A two-dimensional donor with Rashba and Dresselhaus couplings, in a Zeeman field

In effective atomic units, H = ½p² + 1.25σ_xp_y − 0.75σ_yp_x − 0.1σ_z − 1/r, with Pauli matrices σ. The Rashba and Dresselhaus constants are 1 and 0.25, with x along [110]. Enclose E, the lowest level with J_z = L_z + σ_z/2 ≡ −1/2 mod 2, in the 2D continuum.

Bounds, including intermediate ones, are rounded outwards (lower ones down, upper ones up). Gaps and percentages come from the printed numbers.

Without the attraction, H₀ has the lowest band ½p² − √((1.25p_y)² + (0.75p_x)² + 0.1²). At its minimum the spin makes an angle with the field whose cosine is 0.064, and the energy is E₀ = −1.25²/2 − 0.1²/3.125 = −0.78445.

Absorbing the coupling into a matrix gauge field costs at most (0.5625 + 1.5625)/2, so the diamagnetic inequality gives E ≥ −2 − 1.0625 − 0.1 = −3.1625. Giving 0.305p² to the attraction puts its lowest level in this sector, n = 1/2, at −2/0.61. Then the band of H₀ − 0.305p² starts at −1.25²/0.78 − 0.39·0.1²/3.125 ≥ −2.005. Together, E ≥ −5.284. From above, the trial function e^(−λr) with n, m, spin = 1/2, 0, ↓ has ⟨H⟩ = 0.5λ² − 2λ + 0.1, and λ = 2 gives E ≤ −1.9.

To prove E ≥ ε, show that H − ε has no negative eigenvalue. For a share t of the kinetic energy, write H − ε = [t(p² + λ²)/2 − 1/r] + W. The bracket is diagonal in the Sturmians, which are Coulomb functions with the common exponent λ and ⟨1/r⟩ = 1. Its entries are tλn − 1, with n = radial nodes + |m| + ½, so only the first few are negative. If W ≥ 0, then W ≥ WP(PWP)⁻¹PW for any projector P (Aronszajn), and with P on a few Sturmians that leaves a finite matrix. For one function φ, with w = ⟨s, Wφ⟩ on each Sturmian s, the determinant changes sign, so that one negative eigenvalue is lifted, if ⟨φ, Wφ⟩ + Σw²/(tλn − 1) < 0. Sturmians left out of a table have w = 0.

Take t = 0.52, λ = 2.5 and ε = −3.29. Then the band of H₀ − 0.26p² starts at −1.25²/0.96 − 0.48·0.1²/3.125 ≥ −1.62915. That is at least ε + tλ²/2 = −1.665, so W ≥ 0. For the single Sturmian φ with n, m, spin = 1/2, 0, ↓,
  Wφ = [0.6/r + 0.165 + 1.25σ_xp_y − 0.75σ_yp_x − 0.1σ_z]φ.
The table has each operator's element between s and φ at λ = 1. By scaling, w is their sum with the weights 0.165/2.5 = 0.066, 1.25, −0.75 and −0.1/2.5 = −0.04, plus 0.6 for s = φ.
s (n, m, spin) | overlap | σ_xp_y | σ_yp_x | σ_z | w | tλn − 1 | w²/(tλn − 1)
1/2, 0, ↓ | 1/2 | 0 | 0 | −1/2 | 0.65300 | −0.35 | −1.2183
3/2, 0, ↓ | −1/2 | 0 | 0 | 1/2 | −0.053000 | 0.95 | 0.00296
3/2, 1, ↑ | 0 | √2/4 | √2/4 | 0 | 0.17678 | 0.95 | 0.032896
3/2, −1, ↑ | 0 | −√2/4 | √2/4 | 0 | −0.70711 | 0.95 | 0.52632
The last column and ⟨φ, Wφ⟩ = 0.65300 add up to −0.0031 < 0. That lifts the bracket's only negative entry, so E ≥ −3.29.

A mixture φ = Σ c·s does better, at t = 0.46, λ = 2.5 and ε = −2.96. Then the band of H₀ − 0.23p² starts at −1.25²/1.08 − 0.54·0.1²/3.125 ≥ −1.44849. That covers ε + tλ²/2 = −1.5225. With ⟨X⟩ for ⟨s, Xφ⟩ at λ = 2.5,
  w = ⟨s, Wφ⟩ = 1.35·n·c − 0.165⟨1⟩ + 1.25⟨σ_xp_y⟩ − 0.75⟨σ_yp_x⟩ − 0.1⟨σ_z⟩.
s (n, m, spin) | c | ⟨1⟩ | ⟨σ_xp_y⟩ | ⟨σ_yp_x⟩ | ⟨σ_z⟩ | w | tλn − 1 | w²/(tλn − 1)
1/2, 0, ↓ | 20 | 4.000 | −2.121 | 1.414 | −4.000 | 9.528 | −0.425 | −213.6
3/2, 0, ↓ | 0 | −4.000 | 0 | 0 | 4.000 | 0.2600 | 0.725 | 0.093
3/2, 1, ↑ | −1 | −0.6000 | 7.071 | 7.071 | −0.6000 | 1.670 | 0.725 | 3.847
3/2, −1, ↑ | 5 | 3.000 | −7.071 | 7.071 | 3.000 | −4.812 | 0.725 | 31.94
5/2, 0, ↓ | 0 | 0 | 2.121 | −1.414 | 0 | 3.712 | 1.875 | 7.349
5/2, 1, ↑ | 0 | 0.3464 | 0 | 0 | 0.3464 | −0.09180 | 1.875 | 0.0045
5/2, −1, ↑ | 0 | −1.732 | 0 | 0 | −1.732 | 0.4590 | 1.875 | 0.11
5/2, 2, ↓ | 0 | 0 | −0.8660 | 0.8660 | 0 | −1.732 | 1.875 | 1.6
5/2, −2, ↓ | 0 | 0 | −4.330 | −4.330 | 0 | −2.165 | 1.875 | 2.500
Here Σ cw = 164.8 and the last column sums to −166.2. Their total is negative, so E ≥ −2.96.

Now P takes all Sturmians with n ≤ N. The upper bound is Rayleigh–Ritz's in the same shells, with its own λ, and both are checked in interval arithmetic.
N | functions | λ | t | lower | upper | gap/binding | seconds, given λ
1/2 | 1 | 2.6 | 0.5 | −3.29 | −1.9 | 0.66 | 0.009
3/2 | 4 | 2.4 | 0.49 | −2.945 | −2.836 | 0.051 | 0.009
5/2 | 9 | 2.4 | 0.48 | −2.9099 | −2.8978 | 0.0057 | 0.009
9/2 | 25 | 2.4 | 0.48 | −2.906462 | −2.906370 | 4.3e-5 | 0.01
13/2 | 49 | 2.4 | 0.48 | −2.90643754 | −2.90643690 | 3.0e-7 | 0.01
The binding energy obeys 2.12198690 ≤ E₀ − E ≤ 2.12198754, and relative gaps use its lower end. The earlier lower bounds fall short of the best upper one by 12% (diamagnetic inequality), 112% (shared kinetic energy), 18% (one-function projection) and 2.5% (mixture).

Perturbation theory from −2 adds 0.1 at first order, and −1.0625 (|m| = 1) at second order. Its total, −2.9625, is below the best lower bound by 2.6% of the binding energy.

Keeping only the lowest angular momenta, at N = 9/2 and the same λ, with t searched afresh:
max abs(m) | its weight in ψ at N = 13/2 (uncertified) | lower | upper
0 | 0.7669 | −3.26 | −1.8
1 | 0.2238 | −2.926 | −2.874
2 | 0.0083 | −2.9078 | −2.9028
3 | 9.2e-4 | −2.906510 | −2.90625

The best Ritz function's moments (uncertified), with the first trial's in brackets, are ⟨1/r⟩ ≈ 4.08 (4.00), ⟨r⟩ ≈ 0.486 (0.500), ⟨σ_xp_y⟩ ≈ −1.17 (0), ⟨σ_yp_x⟩ ≈ 0.514 (0) and ⟨σ_z⟩ ≈ −0.551 (−1.00).

Other levels, bounded the same way:
sector | level | lower | upper | level − E ≥ | ≤
J_z ≡ 1/2 mod 2 | 1 | −3.0228 | −3.0226 | −0.1164 | −0.1161

The sector's lowest level of H + gσ_z is concave in g, and its slope is the mean ⟨σ_z⟩. So the chords between lower bounds at ±g and E ≤ −2.90643690 enclose that mean.
g | lower at g | lower at −g | mean ≥ | ≤
0.03 | −2.92309920 | −2.89007064 | −0.5555 | −0.5455
0.003 | −2.90809056 | −2.90478746 | −0.5513 | −0.5498
0.0003 | −2.90660271 | −2.90627240 | −0.5527 | −0.5483